Casimir bounds for Fe₁₆ as a polyhedron of 2 triangles, 1 quadrilateral and 8 pentagons

All 16 sites are Fe³⁺ (s = 5/2). H = Σ J Sᵢ·Sⱼ over 25 bonds (model values, cm⁻¹):
J = 50 on the path 1–2–…–16, 1–4, 1–11, 2–9, 3–7, 5–12, 6–14, 8–15, 10–16, 13–15, 13–16
Bound E₀, the lowest of its 2.8×10¹² energies, by splitting H into solvable pieces.

Bounds, including those in the coupled state's steps, are rounded outwards (lower ones down, upper ones up). Gaps, the slack and its shares come from the printed numbers.

If H is a sum of pieces, E₀ is at least the sum of their lowest eigenvalues. S(A) sums the spins on the sites A, so S(A)² = Σ s(s+1) + 2Σ Sᵢ·Sⱼ. Two such spins of sizes a and b, coupled to c (written a ⊗ b → c), have S(A)·S(B) = [c(c+1) − a(a+1) − b(b+1)]/2. Images are under the 4 symmetries generated by (1 2)(3 4)(5 7)(8 12)(9 11)(13 15) and (1 3)(2 4)(5 9)(6 10)(7 11)(8 12)(13 15)(14 16).

Minimizing each bond, E₀ ≥ −25×50×(5/2)×(5/2 + 1) = −10937.5. That would need S₁₃·S(12,14,15,16) = −4×8.75 = −35, below its minimum −27.5.

A star is a site with some of its neighbours. A linear program shares the couplings among stars:
  25 S₁₃·S(12,14,15,16) ≥ −25×(5/2)×(10 + 1) = −687.5; likewise S₁₅·S(8,13,14,16)
  25 S₁·S(2,4,11) ≥ −25×(5/2)×(15/2 + 1) = −531.25; likewise S₂·S(1,3,9), S₃·S(2,4,7) and S₄·S(1,3,5)
  25 S₅·S(4,6,12) ≥ −25×(5/2)×(15/2 + 1) = −531.25; likewise S₇·S(3,6,8), S₉·S(2,8,10) and S₁₁·S(1,10,12)
  25 S₆·S(5,7,14) ≥ −25×(5/2)×(15/2 + 1) = −531.25; likewise S₁₀·S(9,11,16)
  25 S₈·S(7,9,15) ≥ −25×(5/2)×(15/2 + 1) = −531.25; likewise S₁₂·S(5,11,13)
  25 S₁₄·S(6,13,15) ≥ −25×(5/2)×(15/2 + 1) = −531.25; likewise S₁₆·S(10,13,15)
Pairs in several pieces get their full J: 2×25 = 50 on 1–2, 1–4, 1–11, 5–6, 5–12, 6–14, 8–15, 13–14, 13–15 (and pairs equivalent by symmetry). So E₀ ≥ −2×687.5 − 4×531.25 − 4×531.25 − 2×531.25 − 2×531.25 − 2×531.25 = −8812.5. No weights do better: ⟨Sᵢ·Sⱼ⟩ = −6.25 on 1–2, 1–4, 5–6, 5–12, 13–14, 13–15; −8.75 on 1–11, 6–14, 8–15 (and images) obeys all such inequalities at this energy. But it makes S(13,14,15)² = 26.25 + 2×(−3×6.25) = −11.25, below its minimum 0.75.

Adding triangles:
  25 S₁·S(2,4,11) ≥ −25×(5/2)×(15/2 + 1) = −531.25; likewise S₂·S(1,3,9), S₃·S(2,4,7) and S₄·S(1,3,5)
  50 S₆·S(5,7,14) ≥ −50×(5/2)×(15/2 + 1) = −1062.5; likewise S₁₀·S(9,11,16)
  25 S₈·S(7,9,15) ≥ −25×(5/2)×(15/2 + 1) = −531.25; likewise S₁₂·S(5,11,13)
  25 S₁₃·S(12,14,16) ≥ −25×(5/2)×(15/2 + 1) = −531.25; likewise S₁₅·S(8,14,16)
  25 S₅·S(4,12) ≥ −25×(5/2)×(5 + 1) = −375; likewise S₇·S(3,8), S₉·S(2,8) and S₁₁·S(1,12)
  12.5 S(13,14,15)² ≥ 12.5×(1/2)×(3/2) = 9.375; likewise S(13,15,16)²
Pairs in several pieces get their full J: 2×25 = 50 on 1–2, 1–4, 1–11, 5–12, 8–15, 13–14, 13–15 (and pairs equivalent by symmetry). Subtract the squares' s(s+1) terms, 75×8.75 = 656.25. So E₀ ≥ −4×531.25 − 2×1062.5 − 2×531.25 − 2×531.25 − 4×375 + 2×9.375 − 656.25 = −8512.5. Bicliques such as S(1,3)·S(2,4) gain nothing.

Any state's mean energy bounds E₀ from above. A collinear state with 2, 4, 6, 8, 10, 11, 13 down frustrates 3–7, 5–12, 10–11, 14–15, 15–16 and gives −20×312.5 + 5×312.5 = −4687.5. In a coupled state Sᵢ acts as gᵢS(A) (projection theorem), with g = 1 at first. Joining A to B adds the energy K times the product S(A)·S(B), where K = Σ J gᵢgⱼ over the bonds between them:
  Align S(1,3) to 5: g = 1/2.
  Align S(2,4) to 5: g = 1/2.
  Align S(5,11) to 5: g = 1/2.
  Align S(6,10) to 5: g = 1/2.
  Align S(7,9) to 5: g = 1/2.
  Align S(14,16) to 5: g = 1/2.
  S₁₃ with S₁₅, 5/2 ⊗ 5/2 → 3: product (12 − 8.75 − 8.75)/2 = −2.75, K = 50, energy −137.5; g scales by 1/2 and 1/2.
  S(7,9) with S₈, 5 ⊗ 5/2 → 5/2: product (8.75 − 30 − 8.75)/2 = −15, K = 2×50×(1/2) = 50, energy −750; g scales by (30 − 15)/8.75 = 12/7 and −5/7.
  S(13,15) with S(14,16), 3 ⊗ 5 → 2: product (6 − 12 − 30)/2 = −18, K = 4×50×(1/2)×(1/2) = 50, energy −900; g scales by (12 − 18)/6 = −1 and 2.
  S(1,3) with S(2,4), 5 ⊗ 5 → 2: product (6 − 30 − 30)/2 = −27, K = 4×50×(1/2)×(1/2) = 50, energy −1350; g scales by 1/2 and 1/2.
  S(5,11) with S₁₂, 5 ⊗ 5/2 → 5/2: product (8.75 − 30 − 8.75)/2 = −15, K = 2×50×(1/2) = 50, energy −750; g scales by (30 − 15)/8.75 = 12/7 and −5/7.
  S(7,8,9) with S(13,14,15,16), 5/2 ⊗ 2 → 9/2: product (24.75 − 8.75 − 6)/2 = 5, K = 50×(−5/7)×(−1/2) = 125/7, energy 625/7; g scales by (8.75 + 5)/24.75 = 5/9 and 4/9.
  S(1,2,3,4) with S(6,10), 2 ⊗ 5 → 7: product (56 − 6 − 30)/2 = 10, K = 0, energy 0; g scales by (6 + 10)/56 = 2/7 and 5/7.
  S(5,11,12) with S(7,8,9,13,14,15,16), 5/2 ⊗ 9/2 → 7: product (56 − 8.75 − 24.75)/2 = 11.25, K = 50×(−5/7)×(−2/9) = 500/63, energy 625/7; g scales by (8.75 + 11.25)/56 = 5/14 and 9/14.
  S(1,2,3,4,6,10) with S(5,7,8,9,11…16), 7 ⊗ 7 → 0: product (0 − 56 − 56)/2 = −56, K = 4×50×(1/14)×(15/49) + 4×50×(15/49)×(5/14) + 2×50×(2/7)×(5/14) = 12500/343, energy < −2040.8.
So E₀ ≤ −137.5 − 2×750 − 900 − 1350 + 2×625/7 − 2040.8 < −5749.7, with S = 0.

method | certified E₀ | relative gap to −6404.4
25 bonds | ≥ −10937.5 | 71%
+ 78 stars | ≥ −8812.5 | 38%
+ 2 triangles | ≥ −8512.5 | 33%
+ 2 bicliques | ≥ −8512.5 | 33%
+ mixtures of S(A)², S(B)², S(A)·S(B) on pairs, ≤ 6 connected sites, stars or bicliques (0.9 s) | ≥ −7159.1 | 12%
SDP, ⟨O†O⟩ ≥ 0 for O linear in the spins (38 moments, <0.1 s) | ≥ −7842.2 | 22%
SDP, O quadratic (1942 moments, 6 s) | ≥ −6591.1 | 2.9%
collinear | ≤ −4687.5 | 27%
coupled | ≤ −5749.7 | 10%
matrix-product state (80 multiplets kept, S = 0, 10 s) | ≤ −6404.4 | 0

Uncertified ⟨Sᵢ·Sⱼ⟩, averaged over images, in the matrix-product state (coupled state in brackets): −6.54 (−6.75) on 1–2, −6.51 (−6.75) on 1–4, −4.41 (−1.22) on 1–11, −5.74 (−6.12) on 5–6, −5.74 (−7.50) on 5–12, −4.68 (−5.71) on 6–14, −4.43 (1.79) on 8–15, −6.15 (−4.50) on 13–14, 4.42 (−2.75) on 13–15. The last split's slack, −6404.4 + 8512.5 = 2108.1, divides among its pieces by how far their means in that state (from unrounded correlations) exceed their minima:
piece | mean | minimum | share with images
50 S₆·S(5,7,14) | −808 | −1062.5 | 24%
25 S₅·S(4,12) | −254 | −375 | 23%
25 S₁·S(2,4,11) | −437 | −531.25 | 18%
25 S₈·S(7,9,15) | −398 | −531.25 | 13%
12.5 S(13,14,15)² | 131 | 9.375 | 12%
25 S₁₃·S(12,14,16) | −418 | −531.25 | 11%
Rounding makes the shares total 101%.